Random springs in a harmonic simple cubic lattice: the zero-point energy

Atoms of mass 1 on the infinite simple cubic lattice have one displacement x each. A site has 6 neighbours. A bond costs ½K(x_i − x_j)², with K = 1. Independently, with probability 1/3, each bond has its stiffness multiplied by 3.
Bound the quantum ground-state energy per atom, e, with ħ = 1.

Bounds and ranges, including those in percent, are rounded outwards (lower ends down, upper ends up). Gaps and other percentages come from the printed bounds.

Let ξ = 1 or 3 be the factor on a bond's stiffness, so that ξ_k = ⟨ξᵏ⟩ = 5/3, 11/3, 29/3, 83/3, 245/3. With D the force-constant matrix in mass-weighted coordinates, e = ½ tr √D per atom. This is 1.19376 to 1.19381 if every ξ = 1, and 2.06766 to 2.06774 if every ξ = 3. It is jointly concave in the ξ's and, as a trace norm, jointly convex in their square roots. By Jensen's inequality, the uniform crystal with ξ = 5/3 gives e ≤ 1.5413, and that with ξ = 1.547 ≤ ⟨√ξ⟩² gives e ≥ 1.4847. The latter is also the energy of two pure domains, up to rounding.

At most μ₀ = 1 mode per atom can have ω > 0. The moments μ_k = tr Dᵏ per atom are sums over closed walks on the springs. Staying on one has the weight K(1/m_i + 1/m_j), and stepping to another at the same atom ±K/m. Using one bond j times brings a factor ξ_j:
μ₁ = 6ξ₁ = 10
μ₂ = 12ξ₂ + 30ξ₁² = 382/3
μ₃ = 24ξ₃ + 180ξ₁ξ₂ + 120ξ₁³ = 16988/9
μ₄ = 48ξ₄ + 480ξ₁ξ₃ + 270ξ₂² + 1500ξ₁²ξ₂ + 384ξ₁⁴ = 835166/27
μ₅ = 96ξ₅ + 1200ξ₁ξ₄ + 1500ξ₂ξ₃ + 5100ξ₁²ξ₃ + 5700ξ₁ξ₂² + 8640ξ₁³ξ₂ + 1200ξ₁⁵ = 43991540/81

Now 2e sums ω over the modes, and μ_k sums ω²ᵏ. By Hölder's inequality, e ≤ ½√(μ₀μ₁) ≤ 1.5812 and e ≥ ½√(μ₁³/μ₂) ≥ 1.4011. Polynomials that are nonnegative for ω ≥ 0 and have no odd power beyond ω, summed over the modes, do better:
(ω − 3)²(ω − 4)²(ω² + 14ω + 61) = ω⁶ − 62ω⁴ + 2245ω² − 8232ω + 8784 ≥ 0, so 16464e ≤ 8784μ₀ + 2245μ₁ − 62μ₂ + μ₃, or e ≤ 1.5323.
ω(ω − 3)²(ω − 4)²(61ω³ + 854ω² + 4309ω + 8232) = 61ω⁸ − 3194ω⁶ + 64621ω⁴ − 762480ω² + 1185408ω ≥ 0, so 2370816e ≥ 762480μ₁ − 64621μ₂ + 3194μ₃ − 61μ₄, or e ≥ 1.4924.

Such polynomials with n double roots need the moments up to μ_2n, and the best roots are Gauss nodes. The moments are exact, from an expansion in the fluctuations of ξ with the listed number of terms.
n | μ_2n/μ_(2n−1) | terms | e ≥ | e ≤ | gap/upper bound | seconds from n − 1 to n
2 | 16.4 | 262 | 1.496 | 1.530 | 2.2% | 0.002
3 | 18.5 | 3290 | 1.5132 | 1.5237 | 0.69% | 0.007
4 | 19.7 | 39965 | 1.5179 | 1.5223 | 0.29% | 0.08
5 | 20.6 | 477243 | 1.51967 | 1.52183 | 0.14% | 2
In all, 1.51967 ≤ e ≤ 1.52183.

The random mixture lies 2.3% to 2.5% above two pure domains. At other probabilities, with n = 4:
probability | μ₁ | μ₂ | e ≥ | e ≤ | excess over domains
0.1 | 7.2 | 64.8 | 1.2934 | 1.2973 | 0.9% to 1.3%
0.25 | 9 | 103.5 | 1.4398 | 1.4443 | 1.9% to 2.3%
0.5 | 12 | 180 | 1.6669 | 1.6713 | 2.2% to 2.5%
0.75 | 15 | 271.5 | 1.8744 | 1.8783 | 1.3% to 1.6%
0.9 | 16.8 | 333.6 | 1.9905 | 1.9942 | 0.5% to 0.8%